Closed-walk bounds for the Γ-matrix Kitaev model on the bilayer trellis lattice, K = (1, 1, 1, 1)

Eight-level systems, each with seven anticommuting Hermitian matrices Γ that square to 1, sit on the infinite bilayer trellis lattice. Its 2D cell has four sites (A1 to A4), and A1(1,0) is A1 shifted by (1,0) cells. Each cell's twelve bonds form four symmetry classes:
class 1, K₁ = 1: A1–A1(1,0), A2–A2(1,0), A3–A3(1,0), A4–A4(1,0) (in a layer, making chains)
class 2, K₂ = 1: A1–A2, A1–A2(1,0), A3–A4, A3–A4(−1,0) (in a layer, making chains)
class 3, K₃ = 1: A1–A2(0,1), A3–A4(0,−1) (in a layer, making dimers)
class 4, K₄ = 1: A1–A4, A2–A3 (rungs, making dimers)
A site uses a different Γ for each of its bonds in H = Σ K ΓᵢΓⱼ. Bound the ground-state energy per site, e, without assuming a flux sector.

Bounds are rounded outwards (lower ones down, upper ones up), and any percentage after “over” down. Gaps come from the printed bounds.

Kitaev's mapping turns H into free Majorana fermions with conserved bond signs uᵢⱼ = −uⱼᵢ = ±1. For the best signs, e = −⟨|ε|⟩/2, averaged over the eigenvalues ε of Mᵢⱼ = iKuᵢⱼ. Row sums show |ε| ≤ 6. The moments μₙ = ⟨εⁿ⟩ count closed walks, and odd loops cancel against their reverses. Let w₁, w₂, w₃, w₄, w₅ be the mean product of iu around these loops, from −1 (π flux) to 1:
w₁: A1–A2–A2(1,0)–A1(1,0), four squares a cell
w₂: A1–A1(1,0)–A2(1,1)–A2(0,1), two squares a cell
w₃: A1–A4–A4(1,0)–A1(1,0), two squares a cell
w₄: A1–A2–A3–A4, two squares a cell
w₅: A1–A4–A3(0,1)–A2(0,1), one square a cell
With ΣK² = 6 at A1,
  μ₂ = 6
  μ₄ = 66 + 8w₁ + 4w₂ + 4w₃ + 4w₄ + 2w₅
  μ₆ = 870 + 228w₁ + 120w₂ + 120w₃ + 120w₄ + 60w₅ + 216v
where −1 ≤ v ≤ 1 averages the 72 further loops a cell that 6 steps can trace.

Cauchy–Schwarz gives e ≥ −√μ₂/2 ≥ −1.2248. An even polynomial that touches t = |ε| from above at 2 and 4 uses more:
  2816 + 1200t² − 48t⁴ + t⁶ − 3456t = (t − 2)²(t − 4)²(44 + 12t + t²) ≥ 0.
Averaging gives 3456⟨|ε|⟩ ≤ 7718 − 156w₁ − 72w₂ − 72w₃ − 72w₄ − 36w₅ + 216v, which is at most 8342, at w₁ = −1, w₂ = −1, w₃ = −1, w₄ = −1, w₅ = −1 and v = 1. So e ≥ −4171/3456 > −1.2069.

For a trial sector, take u = 1 along each bond as listed, but −1 on A1–A1(1,0), A3–A3(1,0), A1–A2 and A3–A4, repeated in every cell. Then w₁ = −1, w₂ = −1, w₃ = −1, w₄ = −1 and w₅ = −1, and this sector has μ₄ = 44 and μ₆ = 366. Hölder's inequality gives e ≤ −√(μ₂³/μ₄)/2 ≤ −1.1078, and polynomials under |ε| of degree 8 and 60 give −1.1761 and −1.1881. An uncertified band sum is −1.1881.

Any even polynomial above |ε| on [0, 6] bounds e from below once every loop is given its worst flux. A linear program picks one of each degree, and Sturm's theorem checks it. The last two columns describe the uncertified optimum, and like the gap they use the loop relations.
degree | loop types | e ≥ | with loop relations | relative gap to −1.1881 | touches at t | w₁, w₂, w₃, w₄
2 | 0 | −1.2248 | −1.2248 | 3.1% | 2.4 | –
4 | 5 | −1.2132 | −1.2132 | 2.1% | 2.4, 6.0 | −1, −1, −1, −1
6 | 22 | −1.2044 | −1.1905 | 0.20% | 1.9, 3.0 | −1, −1, −1, −1
8 | 145 | −1.2044 | −1.1900 | 0.16% | 1.9, 3.0, 6.0 | −1, −1, −1, −1
The 2904 loop relations at degree 8 are among the linear inequalities that follow when two loops' signs fix that of a third.

The best lower bound is the table's entry for degree 8 with loop relations, from a separate polynomial that isn't printed. So −1.1900 ≤ e ≤ −1.1881. At degree 8 with the loop relations, w₁ ≥ −0.92 would force e ≥ −1.1879, so over 96% of those squares have π flux; and w₂ ≥ −0.86 would force e ≥ −1.1878, so over 93% of those squares have π flux; and w₃ ≥ −0.87 would force e ≥ −1.1879, so over 93% of those squares have π flux. Only w₁, w₂ and w₃ were tested in this way.